Casimir bounds for Cr₅V₅ as an open chain of 10

Sites 1, 3, 5, 6, 7 are Cr³⁺ (s = 3/2); sites 2, 4, 8, 9, 10 are V⁴⁺ (s = 1/2). H = Σ J Sᵢ·Sⱼ over 9 bonds (model values, cm⁻¹):
J = 120 on 8–9, 9–10
J = 10 on 1–2, 2–3, 3–4, 4–5, 5–6, 6–7, 7–8
Bound E₀, the lowest of its 32,768 energies, by splitting H into solvable pieces.

Bounds are rounded outwards (lower ones down, upper ones up). Gaps, the slack and its shares come from the printed numbers.

If H is a sum of pieces, E₀ is at least the sum of their lowest eigenvalues. S(A) sums the spins on the sites A, so S(A)² = Σ s(s+1) + 2Σ Sᵢ·Sⱼ. Two such spins of sizes a and b, coupled to c (written a ⊗ b → c), have S(A)·S(B) = [c(c+1) − a(a+1) − b(b+1)]/2.

Minimizing each bond, E₀ ≥ −5×10×(1/2)×(3/2 + 1) − 2×10×(3/2)×(3/2 + 1) − 2×120×(1/2)×(1/2 + 1) = −317.5. That would need S₆·S(5,7) = −2×3.75 = −7.5, below its minimum −6.

A star is a site with some of its neighbours. A linear program shares the couplings among stars:
  10 S₂·S(1,3) ≥ −10×(1/2)×(3 + 1) = −20
  10 S₄·S(3,5) ≥ −10×(1/2)×(3 + 1) = −20
  10 S₆·S(5,7) ≥ −10×(3/2)×(3 + 1) = −60
  120 S₉·S(8,10) ≥ −120×(1/2)×(1 + 1) = −120
  10 S₇·S₈ ≥ −10×(1/2)×(3/2 + 1) = −12.5
So E₀ ≥ −20 − 20 − 60 − 120 − 12.5 = −232.5.

Any state's mean energy bounds E₀ from above. A collinear state with 2, 4, 6, 8, 10 down satisfies every bond and gives −2×30 − 2×22.5 − 5×7.5 = −142.5. In a coupled state Sᵢ acts as gᵢS(A) (projection theorem), with g = 1 at first. Joining A to B adds the energy K times the product S(A)·S(B), where K = Σ J gᵢgⱼ over the bonds between them:
  Align S(5,7) to 3: g = 1/2.
  Align S(8,10) to 1: g = 1/2.
  S(5,7) with S₆, 3 ⊗ 3/2 → 3/2: product (3.75 − 12 − 3.75)/2 = −6, K = 2×10×(1/2) = 10, energy −60; g scales by (12 − 6)/3.75 = 8/5 and −3/5.
  S(8,10) with S₉, 1 ⊗ 1/2 → 1/2: product (0.75 − 2 − 0.75)/2 = −1, K = 2×120×(1/2) = 120, energy −120; g scales by (2 − 1)/0.75 = 4/3 and −1/3.
  S(5,6,7) with S(8,9,10), 3/2 ⊗ 1/2 → 1: product (2 − 3.75 − 0.75)/2 = −1.25, K = 10×(2/3)×(4/5) = 16/3, energy −20/3; g scales by (3.75 − 1.25)/2 = 5/4 and −1/4.
  S₃ with S(5…10), 3/2 ⊗ 1 → 5/2: product (8.75 − 3.75 − 2)/2 = 1.5, K = 0, energy 0; g scales by (3.75 + 1.5)/8.75 = 3/5 and 2/5.
  S(3,5…10) with S₄, 5/2 ⊗ 1/2 → 2: product (6 − 8.75 − 0.75)/2 = −1.75, K = 10×(3/5) + 10×(2/5) = 10, energy −17.5; g scales by (8.75 − 1.75)/6 = 7/6 and −1/6.
  S₁ with S(3…10), 3/2 ⊗ 2 → 7/2: product (15.75 − 3.75 − 6)/2 = 3, K = 0, energy 0; g scales by (3.75 + 3)/15.75 = 3/7 and 4/7.
  S(1,3…10) with S₂, 7/2 ⊗ 1/2 → 3: product (12 − 15.75 − 0.75)/2 = −2.25, K = 10×(3/7) + 10×(2/5) = 58/7, energy −261/14.
So E₀ ≤ −60 − 120 − 20/3 − 17.5 − 261/14 = −4679/21, with S = 3.

method | certified E₀ | relative gap to −226.25
9 bonds | ≥ −317.50 | 40%
+ 8 stars | ≥ −232.50 | 2.8%
+ mixtures of S(A)², S(B)², S(A)·S(B) (2 s) | ≥ −232.50 | 2.8%
SDP, ⟨O†O⟩ ≥ 0 for O linear in the spins (45 moments, <0.1 s) | ≥ −338.86 | 50%
SDP, O quadratic (865 moments, 0.5 s) | ≥ −226.56 | 0.14%
collinear | ≤ −142.50 | 37%
coupled | ≤ −222.80 | 1.5%
diagonalization (blocks ≤ 970, 0.8 s) | −226.26 to −226.25 | 0

Uncertified ⟨Sᵢ·Sⱼ⟩ in the ground state (coupled state in brackets): −1.01 (−0.96) on 1–2, −0.97 (−0.90) on 2–3, −0.99 (−1.05) on 3–4, −0.91 (−0.70) on 4–5, −2.96 (−3.00) on 5–6, −2.96 (−3.00) on 6–7, −0.87 (−0.67) on 7–8, −0.45 (−0.50) on 8–9, −0.54 (−0.50) on 9–10. The last split's slack, −226.25 + 232.5 = 6.25, divides among its pieces by how far their means in that state (from unrounded correlations) exceed their minima:
piece | mean | minimum | share
10 S₇·S₈ | −8.7 | −12.5 | 61%
10 S₄·S(3,5) | −19.04 | −20 | 15%
10 S₆·S(5,7) | −59.12 | −60 | 14%
120 S₉·S(8,10) | −119.60 | −120 | 6%
10 S₂·S(1,3) | −19.80 | −20 | 3%
Rounding makes the shares total 99%.

Diagonalization finds S = 3 for the ground state. It puts other total spins, led by 2, above −223.45, so at least 2.8 cm⁻¹ higher.